A dilute three-dimensional Bose gas with one repulsive step

Spinless bosons fill space, with ħ = mass = 1 and a pair potential v(r) that is 16 up to r = 1 and 0 beyond. We bound the ground-state energy per particle, e, in the thermodynamic limit, at the densities n = 0.00005, n = 10⁻⁷, n = 10⁻¹¹ and n = 5×10⁻¹⁴.

Bounds on e are rounded outwards (lower ones down, upper ones up), and the gaps between them come from the printed numbers. Each k² is rounded down.

Solve ∇²f = vf outwards, with sinh(κr)/r and cosh(κr)/r, κ = √v: κ = 4 gives f′/f = 3.003 at r = 1. Matching 1 − a/r gives the scattering length a = 3.003/4.003 = 0.7502. Energies marked * are in units of the dilute limit, 2πna. The mean field would give e* ≤ 7.110.

Dyson's lemma. If −∇²f + vf = k²f has f > 0 and f′ ≥ 0 up to R, then integrating along rays in the other particles' Voronoi cells gives H ≥ k²X/2, where X counts the particles with a neighbour within R. The others form a packing, so their share is at most √2/(nR³) (Hales), and e ≥ k²(1 − share)/2.

From above, take such an f with f′(b) just above 0, scaled to 1 from b on. Its product over pairs has e = (n/2)∫g(v − ½∇²ln f) (Jackson–Feenberg). The bracket is nonnegative, and as f ≤ 1 the pair distribution obeys g ≤ f²/(1 − h)², with h = n∫(1 − f²). So e ≤ e₂/(1 − h)², where e₂ = (n/2)∫(f′² + vf²).

Quantity | n = 0.00005 | n = 10⁻⁷ | n = 10⁻¹¹ | n = 5×10⁻¹⁴
na³ | 0.0000211 | 4.22×10⁻⁸ | 4.22×10⁻¹² | 2.11×10⁻¹⁴
R | 38 | 310 | 7000 | 41000
k² | 0.0000425 | 7.58×10⁻⁸ | 6.56×10⁻¹² | 3.26×10⁻¹⁴
packed share | 0.5155 | 0.475 | 0.4123 | 0.4104
e* ≥ | 0.0436 | 0.0422 | 0.0408 | 0.0407
b | 15 | 100 | 2000 | 15000
h | 0.0218 | 0.00189 | 0.0000755 | 0.0000212
e₂* | 1.0632 | 1.0091 | 1.0005 | 1.0001
e* ≤ | 1.1112 | 1.0130 | 1.0007 | 1.0002

Cells (Lieb–Yngvason). In Neumann cells of side ℓ, keep a share η of the kinetic energy, with gap Δ = ηπ²/(2ℓ²), and turn the rest into UX, with U = (1 − η)k²/2. In the constant state |0⟩ of p particles, let q be the chance that a pair is within R, and q₀ ≤ 1 its value without walls. Then ⟨X⟩ ≥ x = p(q/q₀)(1 − (1 − q₀)^(p−1)), and counting pairs gives ⟨X²⟩/⟨X⟩ ≤ w = min(p, p(p − 1)q[2 + (p − 2)(4q₀ + (p − 3)q)]/x). Since X ≥ X|0⟩⟨0|X/⟨X⟩, the cell's energy Eₚ is at least the smaller root of E² − (Δ + Uw)E + ΔUx, and E₁ = 0. If Eₚ ≥ μp − c up to a p at which Eₚ ≥ μp, superadditivity extends that to all p, and e ≥ μ − c/(nℓ³). The tables show a few p, and their x, w and Eₚ* use unrounded inputs.

n = 0.00005: ℓ = 35, R = 15, k² = 0.000731 and η = 0.34 give Δ* = 5.81, U* = 1.02 and q = 0.1929. Take μ* = 0.2953.
p | 2 | 4 | 6
x | 0.3857 | 1.635 | 3.035
w | 2.000 | 4.000 | 6.000
Eₚ* | 0.3037 | 1.105 | 1.773
Eₚ* − μ*p | −0.2869 | −0.0762 | 0.0012
The worst of all p ≤ 6 is p = 1, so e* ≥ 0.2953 − 0.2953/2.14375, which certifies 0.157.

n = 10⁻⁷: ℓ = 340, R = 90, k² = 0.00000313 and η = 0.28 give Δ* = 25.4, U* = 2.39 and q = 0.05658. Take μ* = 0.5686.
p | 2 | 3 | 10 | 16
x | 0.1132 | 0.3263 | 3.765 | 8.188
w | 2.000 | 2.404 | 10.00 | 16.00
Eₚ* | 0.2293 | 0.6495 | 5.178 | 9.108
Eₚ* − μ*p | −0.9079 | −1.0563 | −0.508 | 0.0104
The worst of all p ≤ 16 is p = 3, so e* ≥ 0.5686 − 1.0563/3.9304, which certifies 0.299.

n = 10⁻¹¹: ℓ = 11000, R = 1400, k² = 8.2×10⁻¹⁰ and η = 0.14 give Δ* = 121, U* = 7.48 and q = 0.007452. Take μ* = 1.122.
p | 2 | 6 | 13 | 26 | 38
x | 0.01490 | 0.2197 | 1.109 | 4.373 | 9.001
w | 2.000 | 2.266 | 3.355 | 7.689 | 14.70
Eₚ* | 0.09931 | 1.457 | 7.229 | 25.95 | 43.46
Eₚ* − μ*p | −2.14469 | −5.275 | −7.357 | −3.222 | 0.824
The worst of all p ≤ 38 is p = 13, so e* ≥ 1.122 − 7.357/13.31, which certifies 0.569.

n = 5×10⁻¹⁴: ℓ = 80000, R = 7200, k² = 6.03×10⁻¹² and η = 0.09 give Δ* = 294, U* = 11.6 and q = 0.002754. Take μ* = 1.366.
p | 2 | 12 | 25 | 54 | 82
x | 0.005508 | 0.3580 | 1.596 | 7.287 | 16.23
w | 2.000 | 2.406 | 3.805 | 10.75 | 22.97
Eₚ* | 0.05943 | 3.852 | 17.00 | 71.83 | 128.3
Eₚ* − μ*p | −2.67257 | −12.54 | −17.15 | −1.934 | 16.288
The worst of all p ≤ 82 is p = 25, so e* ≥ 1.366 − 17.15/25.6, which certifies 0.696.

Result | n = 0.00005 | n = 10⁻⁷ | n = 10⁻¹¹ | n = 5×10⁻¹⁴
e* ≥, cells reoptimized for Temple's Ux(Δ − Uw)/(Δ − Ux) | 0.133 | 0.267 | 0.553 | 0.689
best gap/upper bound | 86% | 70% | 43% | 30%